Critical couplings of the well e^(−r²) + 20e^(−16r²), from Birman–Schwinger traces

In the continuum in three dimensions, H = −∇² − g v(r) (ħ = 1, mass ½), with v(r) = e^(−r²) + 20e^(−16r²). Bound states with ℓ = 3 appear at couplings g₁ < g₂ < …. Bound the first two from the sums Tₙ = Σⱼ gⱼ⁻ⁿ, then repeat for ℓ = 4 and for ℓ = 5.

Bounds are rounded outwards (lower ones down, upper ones up). Percentages come from the printed numbers.

At zero energy the radial function is r³f, with f″ + 8f′/r = −g v f and f(0) = 1. It decays when the Jost function D(g) = f(∞) vanishes. Expanding f = Σ(−g)ⁿfₙ gives f₀ = 1 and fₙ₊₁(r) = ∫₀^r s v(s) [1 − (s/r)⁷] fₙ(s) ds/7, and these nested integrals were enclosed with piecewise Taylor polynomials in 0.5 s. With D = Σ(−g)ⁿdₙ:

d₁ = ∫ r v dr/7 = 9/56 ≈ 0.1607143
d₂ ≈ 0.01180178, d₃ ≈ 0.0005300284, d₄ ≈ 0.00001644265, d₅ ≈ 3.773103×10⁻⁷, d₆ ≈ 6.696866×10⁻⁹

Decimals are shown rounded, and later steps use unrounded values. D is the determinant Π(1 − g/gⱼ) of a positive kernel, so T₁ = d₁, T₂ = d₁T₁ − 2d₂, and so on by Newton's identities:

T₂ ≈ 0.0258290816 − 0.0236035594 ≈ 0.002225522
T₃ ≈ 0.00035767322 − 0.00189671459 + 0.00159008516 ≈ 0.00005104379
T₄ ≈ 8.203466×10⁻⁶ − 0.000026265123 + 0.000085183134 − 0.000065770617 ≈ 1.350860×10⁻⁶
T₅ ≈ 3.826688×10⁻⁸, T₆ ≈ 1.126610×10⁻⁹

Positivity means Tₙ^(−1/n) < g₁ < Tₙ₋₁/Tₙ. By Bonferroni's inequalities, the first zero of D cut off at order n is a lower bound for odd n and an upper one for even n. A validated node count gives 31.718 < g₁ < 31.719, and brackets give each printed bound's relative error, from the middle of that interval.

n | Tₙ^(−1/n) | Tₙ₋₁/Tₙ | zero at order n
1 | 6.2 (80%) | none | 6.2 (80%)
2 | 21.1 (33%) | 72.3 (128%) | none
3 | 26.9 (15%) | 43.7 (38%) | 10.5 (67%)
4 | 29.3 (7.6%) | 37.8 (19%) | none
5 | 30.4 (4.2%) | 35.4 (12%) | 15.0 (53%)
6 | 31.00 (2.3%) | 34.0 (7.2%) | none

Four traces also define a 2×2 Ritz problem, (T₁ − gT₂)(T₃ − gT₄) = (T₂ − gT₃)², or g² − 258.1777g + 8108.056 = 0. Its roots G₁ ≈ 36.5909 and G₂ ≈ 221.59 give g₁ ≤ 36.6, 1.2 times closer than T₃/T₄, and g₂ ≤ 222. Taking G₂⁻⁴ ≈ 4.15×10⁻¹⁰ out of T₄ raises that trace's bound from 29.3323 to g₁ ≥ 29.3346, which removes 0.096% of its error. Taking G₁⁻⁴ ≈ 5.5784×10⁻⁷ out of T₄ gives g₂ ≥ 33.5, which is 26% below the node count's g₂ ≈ 45.514.

For ℓ = 4, the kernel is [1 − (s/r)⁹]/9:
d₁ = ∫ r v dr/9 = 1/8 = 0.125
d₂ ≈ 0.007285085, d₃ ≈ 0.0002645518, d₄ ≈ 6.749939×10⁻⁶
T₂ ≈ 0.015625000 − 0.014570169 ≈ 0.001054831
T₃ ≈ 0.00013185381 − 0.00091063559 + 0.00079365552 ≈ 0.00001487374
T₄ ≈ 1.85921778×10⁻⁶ − 7.68452965×10⁻⁶ + 0.00003306898008 − 0.00002699975568 ≈ 2.439125×10⁻⁷
Then g² − 410.4421g + 20704.06 = 0, so 45.0 ≤ g₁ ≤ 58.9 and, from T₄, 49.9 ≤ g₂ ≤ 352.

For ℓ = 5, the kernel is [1 − (s/r)¹¹]/11:
d₁ = ∫ r v dr/11 = 9/88 ≈ 0.1022727
d₂ ≈ 0.004939822, d₃ ≈ 0.0001504703, d₄ ≈ 3.256813×10⁻⁶
T₂ ≈ 0.0104597107 − 0.0098796448 ≈ 0.0005800659
T₃ ≈ 0.000059324922 − 0.000505209111 + 0.000451410819 ≈ 5.526630×10⁻⁶
T₄ ≈ 5.65223498×10⁻⁷ − 2.865422551×10⁻⁶ + 0.000015389005197 − 0.000013027250064 ≈ 6.155608×10⁻⁸
Then g² − 598.4371g + 44305.52 = 0, so 63.4 ≤ g₁ ≤ 86.6 and, from T₄, 69.1 ≤ g₂ ≤ 512.

In these two cases node counts give g₁ ≈ 49.710 and 71.491, and g₂ ≈ 69.743 and 99.251, so g₂/g₁ goes from 1.43 to 1.40 and 1.39. Bargmann's 1/T₁ now falls short of g₁ by 84% and 86%, and T₂^(−1/2) by 38% and 42%. These intervals don't order the second ℓ = 3 level and the first ℓ = 5 level, which the node count puts at g ≈ 45.514 and 71.491.